Quantum bond vibrations in an acyclic C₁₃H₁₅⁺ skeleton

In a Su–Schrieffer–Heeger model without Coulomb terms, 12 π electrons in all, each of spin ½, move on 13 carbon atoms, bonded along 1–2–3–4–5–6–7–8–9–10–11, 5–13, 7–12. The one-electron matrix h has −t on each of the 12 bonds, and each t is the coordinate of its own untruncated oscillator, with the potential (t − 1)²/κ and the quantum ω. In units of an unstrained bond's hopping, κ = 0.6 and ω = 0.1. Enclose the ground energy E, counted from the free oscillators' zero-point energy.

Bounds are rounded outwards (lower ones down, upper ones up), and both terms of a bond's energy are rounded so as to lower it. The tables' gaps come from the printed numbers.

At t = 1, det(x + h) = x(x³ + x² − 2x − 1)(x³ − x² − 2x + 1)(x⁶ − 7x⁴ + 12x² − 3). The occupied Hückel levels are −2.112, −1.802, −1.496, −1.247, −0.548, −0.445, which before rounding give −15.301. A Lewis structure that doubles 1–2, 3–4, 5–13, 7–12, 8–9, 10–11, at t = 1.6, gives E ≤ −6·2.6 = −15.6.

At any geometry the electrons' energy is at least −tr|X| − μ, with X = h − μ, and tr|X| ≤ tr(A + XA⁻¹X)/2 for every matrix A > 0. That is quadratic in the t's, so H lies above a set of softened harmonic oscillators. For μ = 0 and a diagonal A, each atom adds −A/2. A bond gains −ct², with c the mean of 1/A on its two atoms, and its ground energy is −c/(1 − κc) + (ω/2)(√(1 − κc) − 1).
A = 2, as in McClelland's bound, gives E ≥ −13·1 − 12(0.7143 + 0.0082) = −21.67. Better, take A = 1.5 on the four atoms with one bond, 2 on the seven atoms with two bonds and 2.5 on the two atoms with three bonds:
two bonds of type 1–2: c = 7/12, 1 − κc = 13/20, energy −0.8975 − 0.0097
two bonds of type 1–3: c = 8/15, 1 − κc = 17/25, energy −0.7844 − 0.0088
four bonds of type 2–2: c = 1/2, 1 − κc = 7/10, energy −0.7143 − 0.0082
four bonds of type 2–3: c = 9/20, 1 − κc = 73/100, energy −0.6165 − 0.0073
So E ≥ −(4·1.5 + 7·2 + 2·2.5)/2 − 2·0.9072 − 2·0.7932 − 4·0.7225 − 4·0.6238 = −21.286.

From above, relaxing the bonds to t = 1 + κp, with p the bond order, moves the levels to −2.83, −2.48, −2.10, −1.75, −0.94, −0.79, at an elastic cost of 3.257. From the unrounded levels, that determinant gives E ≤ −18.499, and mixing in states with one phonon and one electron–hole pair gives E ≤ −18.531 (20 ms). The unrounded levels' HOMO–LUMO gap goes from 0.445 to 0.789. The tables give upper minus lower bound relative to the upper bound's gain over Hückel, here 3.230. The choice A = |X|, with μ at the Fermi level, makes the inequality exact at one geometry. At the relaxed one its diagonal is 1.43, 1.91, 1.80, 1.75, 2.22, 1.55, 2.22, 1.75, 1.80, 1.91, 1.43, 1.21, 1.21. The first two rows are worked above, and each later bound is a separate certificate with a full matrix A.
A | E ≥ | gap
a number | −21.67 | 97%
by number of bonds | −21.286 | 85%
|X| with every t ≈ 1.38 | −19.710 | 37%
|X| at the relaxed geometry | −18.691 | 5.0%
optimized (30 ms) | −18.683 | 4.7%

At the relaxed geometry the comparison potential touches the true one and is convex, so for classical nuclei that geometry is the global minimum (to 10⁻⁶ in energy). The optimized A leaves frequencies of 0.47, 0.51, 0.62, 0.63, 0.68, 0.69, 0.73, 0.74, 0.83, 0.83, 0.85, 0.86 times ω. Against the determinant it loses 0.184, 3.2% of that in the potential's minimum and 96.8% in zero-point energy, while the phonon admixture gains 0.032. Uncertified:
bonds | Hückel p | relaxed t | mean t in the lower bound
1–2, 10–11 | 0.88 | 1.55 | 1.54
2–3, 9–10 | 0.47 | 1.23 | 1.24
3–4, 8–9 | 0.81 | 1.52 | 1.51
4–5, 7–8 | 0.42 | 1.21 | 1.22
5–6, 6–7 | 0.54 | 1.32 | 1.31
5–13, 7–12 | 0.70 | 1.45 | 1.44

one change | range of relaxed t | E ≥, relaxed A | E ≥, optimized A | E ≤ | gap
ω = 0.03 | as above | −18.557 | −18.556 | −18.509 | 1.5%
ω = 0.3 | as above | −19.073 | −19.022 | −18.587 | 13%
ω = 0.5 | as above | −19.455 | −19.337 | −18.635 | 21%
ω = 1 | as above | −20.410 | −20.061 | −18.730 | 39%
κ = 0.1 | 1.04 to 1.09 | −15.864 | −15.864 | −15.832 | 6.0%
κ = 0.2 | 1.08 to 1.18 | −16.428 | −16.426 | −16.366 | 5.6%
κ = 0.3 | 1.12 to 1.27 | −16.992 | −16.989 | −16.903 | 5.4%
κ = 1.2 | 1.36 to 2.13 | unstable | −22.116 | −21.852 | 4.0%
κ = 1.5 | 1.42 to 2.43 | unstable | −23.862 | −23.539 | 3.9%